Replacing the long-range repulsion in a C₁₂H₁₂ hydrocarbon with one octagon by a short-range lower bound

The molecule is C₁₂H₁₂, with the SMILES C=CC1=CC=CC(=C)C(=C)C=C1. Its 12 carbons, numbered in that order, have one π orbital each, and the 12 bonds are 1–2–…–8, 9–10, 11–12, 3–12, 7–9 and 9–11. The Hamiltonian is H = −Σ tᵢⱼhᵢⱼ + U Σ nᵢ↑nᵢ↓ + Σ Vᵢⱼ(nᵢ − 1)(nⱼ − 1), where hᵢⱼ = Σσ (c†ᵢσ cⱼσ + h.c.) hops along a bond. The hopping tᵢⱼ is 2.2 eV on 2–3, 3–12, 4–5, 6–7, 7–9 and 9–11, and 2.6 eV on the other bonds, with U = 11.26 eV. The geometry is idealized as flat, with bonds of 1.4 Å, regular rings, radial bonds from the rings and 120° angles in the chains; 1–2–3–12 is trans. The last sum has each pair of atoms once. At r Å apart, Vᵢⱼ is Ohno's form U/√(1 + (Ur/14.4)²) rounded to 0.01 eV, which at the shortest distances gives 7.59 eV at 1.40 Å, 5.42 eV at 2.33 Å and 5.25 eV at 2.425 Å.

E₀ is the lowest energy of this finite Pariser–Parr–Pople model with 12 π electrons. How much of the repulsion can a short-range model keep, while staying below it as an operator?

Bounds are rounded outwards (lower ones down, upper ones up), and the uniform repulsion W is rounded down. Errors come from the printed numbers.

Up to one-body terms the repulsion is ½Σᵢⱼ Vᵢⱼnᵢnⱼ, with Vᵢᵢ = U. Some of its rows are:
atom 1: 11.26, 7.59, 5.25, 4.91, 3.45, 2.68, 2.39, 1.95, 2.43, 1.99, 2.81, 3.74
atom 2: 7.59, 11.26, 7.59, 5.42, 3.67, 2.95, 2.76, 2.19, 2.95, 2.36, 3.67, 5.42
atom 3: 5.25, 7.59, 11.26, 7.59, 4.99, 3.98, 3.72, 2.76, 3.98, 2.95, 4.99, 7.59
atom 4: 4.91, 5.42, 7.59, 11.26, 7.59, 4.99, 3.98, 2.95, 3.72, 2.76, 3.98, 4.99
atom 5: 3.45, 3.67, 4.99, 7.59, 11.26, 7.59, 4.99, 3.67, 3.98, 2.95, 3.72, 3.98
atom 6: 2.68, 2.95, 3.98, 4.99, 7.59, 11.26, 7.59, 5.42, 4.99, 3.67, 3.98, 3.72

Put xᵢ = nᵢ − 1, so that Σxᵢ = 0; all eigenvalues below are on such neutral vectors. If V − W is positive semidefinite on them, dropping ½x·(V − W)x can only lower the energy. This is Onsager's argument, and it leaves the repulsion W and a one-body potential. The simpler model's ground state, tried in the full H, also gives an upper bound. A uniform on-site W can be as large as V's least eigenvalue, 1.687 eV, whose charge pattern is (0.07, −0.14, 0.37, −0.29, 0.28, −0.30, 0.43, −0.12, −0.44, 0.13, 0.31, −0.29). With W = 1.68 eV, the dropped term's mean in H's numerical ground state is spread over V's eigenvectors as follows.

eigenvalue v | ⟨x²⟩ along it | ½(v − 1.68)⟨x²⟩
1.687 | 0.7353 | 0.003
2.015 | 0.6507 | 0.109
2.387 | 0.6204 | 0.219
3.008 | 0.6251 | 0.415
4.109 | 0.4569 | 0.555
4.298 | 0.4747 | 0.621
5.797 | 0.2814 | 0.579
6.819 | 0.2483 | 0.638
9.895 | 0.1106 | 0.454
13.537 | 0.0853 | 0.506
20.383 | 0.0615 | 0.575

A small semidefinite program then chooses, for each of three ranges, a W that is positive semidefinite on neutral vectors and makes that mean nearly least, and V − W ⪰ 0 is checked exactly after rounding. The longest-ranged W is not shown. The table has each entry where some W isn't 0.

atom or pair | V | W on-site | W up to one bond
1 | 11.26 | 3.97 | 6.66
2 | 11.26 | 2.37 | 4.71
3 | 11.26 | 0.08 | 3.98
4 | 11.26 | 2.10 | 4.80
5 | 11.26 | 1.44 | 5.42
6 | 11.26 | 2.96 | 3.77
7 | 11.26 | 0.26 | 3.86
8 | 11.26 | 4.65 | 4.69
9 | 11.26 | 0.41 | 3.56
10 | 11.26 | 4.67 | 4.20
11 | 11.26 | 2.56 | 4.43
12 | 11.26 | 2.57 | 4.56
1–2 | 7.59 | 0 | 2.54
2–3 | 7.59 | 0 | 1.26
3–4 | 7.59 | 0 | 1.32
3–12 | 7.59 | 0 | 1.27
4–5 | 7.59 | 0 | 1.98
5–6 | 7.59 | 0 | 1.71
6–7 | 7.59 | 0 | 0.88
7–8 | 7.59 | 0 | 1.08
7–9 | 7.59 | 0 | 1.37
9–10 | 7.59 | 0 | 0.64
9–11 | 7.59 | 0 | 0.96
11–12 | 7.59 | 0 | 1.88

Each interacting model's energy is certified by Barta's inequality in Lieb's cone of spin-reflection-positive states, in about 14 s. The best determinant found, which breaks spin symmetry with |n↑ − n↓| up to 0.25, gives −24.369 eV, which is 1.933 eV above the last row's upper bound. Errors are measured from that bound, as shares of this correlation energy.

W | largest eigenvalue of V − W | dropped term's mean in H's state | Σ⟨nᵢ↑nᵢ↓⟩ in the simpler model | E₀ ≥ | E₀ ≤ | lower bound's error
none (Hartree) | 20.38 | 8.329 | 3.00 | −36.593 | −24.024 | 532%
uniform on-site | 18.70 | 4.674 | 2.65 | −31.849 | −25.150 | 287%
on-site | 18.18 | 3.435 | 2.47 | −30.374 | −25.447 | 211%
up to one bond | 13.52 | 1.645 | 2.35 | −28.115 | −26.094 | 94%
up to two bonds | 11.77 | 0.742 | 2.25 | −27.111 | −26.219 | 42%
all of V | 0.00 | 0.000 | 2.18 | −26.303 | −26.302 | –

Cutting V off in the fluctuations x, while keeping the one-body potential, isn't safe. Taking U alone or U and the bonds' Vᵢⱼ as W leaves least eigenvalues of −9.57 and −10.68 eV in V − W, and gives energies of about −15.230 and −34.615 eV, the first of which is above E₀.